How many s, p, d and f electrons does Os³⁷⁺ have?

Os³⁷⁺ (yttrium-like osmium) has 39 electrons and a fixed nucleus, with H = Σᵢ(−½∇ᵢ² − 76/rᵢ) + W (continuum, nonrelativistic, atomic units), where W sums 1/rᵢⱼ over 741 pairs. Let n count the electrons with orbital angular momentum l. Bound ⟨n⟩ in an exact ground state, of energy E.

Bounds are rounded outwards (lower ones down, upper ones up). The gap and percentages come from the printed numbers.

The Hartree–Fock determinant [Kr] 4d³ ⁴F gives E ≤ −15482. So for any number t, a lower bound L on H + tn gives, in the ground state, t⟨n⟩ ≥ L − E ≥ L + 15482. Smearing the 39 electrons to Gaussians of width s lowers their repulsion, and their difference from a screening charge (charges q shaped like exp(−r²/a²)) has a positive Coulomb energy. Dropping that square gives Onsager's inequality W ≥ Σᵢu(rᵢ) − D, with u(r) = maxₛ[Σq erf(r/√(a² + s²))/r − 1/(√(2π)s)] and D = ΣΣqq′/√(π(a² + a′²)). That leaves independent electrons, whose lowest levels we add up. At t = 0, (q, a) = (1.7, 0.019), (5.7, 0.054), (16.6, 0.14), (15, 0.35) gives D ≤ 3570.18 (the unrounded sum of self-energies near 60.7, 240, 785, 256 and cross terms near 191, 225, 82.1, 712, 272, 745). At a few radii, with one term for each Gaussian and the smeared electron's self-energy last, adding the terms as rounded:

r | best s | u(r) | screened charge 76 − ru
0.01 | 0.013 | 78 + 115 + 133 + 48 − 31 = 343 | 72.6
0.02 | 0.016 | 63 + 110 + 132 + 48 − 25 = 328 | 69.4
0.05 | 0.025 | 33.2 + 87.2 + 126.5 + 47.9 − 16.0 = 278.8 | 62.1
0.1 | 0.039 | 17.0 + 55.1 + 111.1 + 46.8 − 10.2 = 219.8 | 54.0
0.2 | 0.068 | 8.5 + 28.5 + 77.3 + 42.9 − 5.9 = 151.3 | 45.7
0.5 | 0.18 | 3.40 + 11.40 + 33.14 + 27.83 − 2.22 = 73.55 | 39.2
1 | 0.42 | 1.70 + 5.70 + 16.58 + 14.85 − 0.95 = 37.88 | 38.1

Lower bounds on the filled levels of −½∇² − 76/r + u are 1s² −2560.34, 2s² −478.07, 2p⁶ −462.75, 3s² −156.28, 3p⁶ −149.06, 3d¹⁰ −135.41, 4s² −71.25, 4p⁶ −68.04, 4d³ −62.22, so E ≥ −12151.74 − 3570.18 ≥ −15722. That gap, 240 or 1.6% of the upper bound's size, gets divided by t, so t can't be small, while a large t distorts the atom.

The term tn shifts every level of one l by t, so t > 0 bounds the count from below and t < 0 from above. Each time the screening is refitted and the levels are refilled. An l that the determinant leaves empty is only lowered. The table has the best t of a round series, and, if that gives information, a smaller and a larger one.

l | t | L | count
s | 150 | −14915 | ≥ 3.7
s | 300 | −14315 | ≥ 3.8
s | 700 | −13267 | ≥ 3.1
s | −20 | −15882 | ≤ 20.0
s | −50 | −16198 | ≤ 14.4
s | −100 | −17004 | ≤ 15.3
p | 50 | −15087 | ≥ 7.9
p | 100 | −14517 | ≥ 9.6
p | 200 | −13918 | ≥ 7.8
p | −50 | −16734 | ≤ 25.1
p | −100 | −17884 | ≤ 24.1
p | −200 | −20930 | ≤ 27.3
d | 30 | −15401 | ≥ 2.7
d | 70 | −15001 | ≥ 6.8
d | 150 | −14836 | ≥ 4.3
d | −50 | −16693 | ≤ 24.3
d | −100 | −17744 | ≤ 22.7
d | −200 | −20468 | ≤ 25.0
f | −30 | −15918 | ≤ 14.6
f | −70 | −16358 | ≤ 12.6
f | −150 | −17786 | ≤ 15.4

With the s levels raised by 300, (q, a) = (1.7, 0.019), (5.4, 0.054), (14.5, 0.13), (17.3, 0.34) gives D ≤ 3474.06 and, per electron, the lower bounds 1s² −2265.15, 2p⁶ −466.67, 2s² −181.81, 3p⁶ −151.54, 3d¹⁰ −138.17, 4p⁶ −68.90, 4d⁷ −63.14, so H + tn ≥ −10840.26 − 3474.06 ≥ −14315. Compared with t = 0, the filling has 4 more in 4d, with 2 fewer in 3s and 2 fewer in 4s. Hence the s count is ≥ (−14315 + 15482)/300 ≥ 3.8.

With the p levels lowered by 100, (q, a) = (1.9, 0.02), (6.6, 0.059), (19.2, 0.16), (11.1, 0.49) gives D ≤ 3389.49 and, per electron, the lower bounds 1s² −2567.03, 2p⁶ −568.90, 2s² −484.08, 3p⁶ −253.86, 4p⁶ −171.09, 3s² −160.98, 3d¹⁰ −140.48, 5p⁵ −140.46, so H + tn ≥ −14494.38 − 3389.49 ≥ −17884. Compared with t = 0, the filling has 5 more in 5p, with 2 fewer in 4s and 3 fewer in 4d. Hence the p count is ≤ (−17884 + 15482)/(−100) ≤ 24.1.

With the d levels lowered by 100, (q, a) = (1.8, 0.02), (6.5, 0.058), (17, 0.15), (13.5, 0.36) gives D ≤ 3556.09 and, per electron, the lower bounds 1s² −2561.76, 2s² −478.39, 2p⁶ −463.08, 3d¹⁰ −235.67, 4d¹⁰ −162.57, 3s² −156.55, 3p⁶ −149.34, 5d −136.60, so H + tn ≥ −14186.92 − 3556.09 ≥ −17744. Compared with t = 0, the filling has 7 more in 4d and 1 more in 5d, with 2 fewer in 4s and 6 fewer in 4p. Hence the d count is ≤ (−17744 + 15482)/(−100) ≤ 22.7.

Taking the best rows, and that each count lies between 0 and 39:

l | determinant | certified
s | 2 + 2 + 2 + 2 | 3.8 to 14.4
p | 6 + 6 + 6 | 9.6 to 24.1
d | 10 + 3 | 6.8 to 22.7
f | 0 | 0.0 to 12.6

The lower bounds account for 20.2 of the 39 electrons, or 52%. The table shows a positive mean count for s, p and d, and leaves that open for f.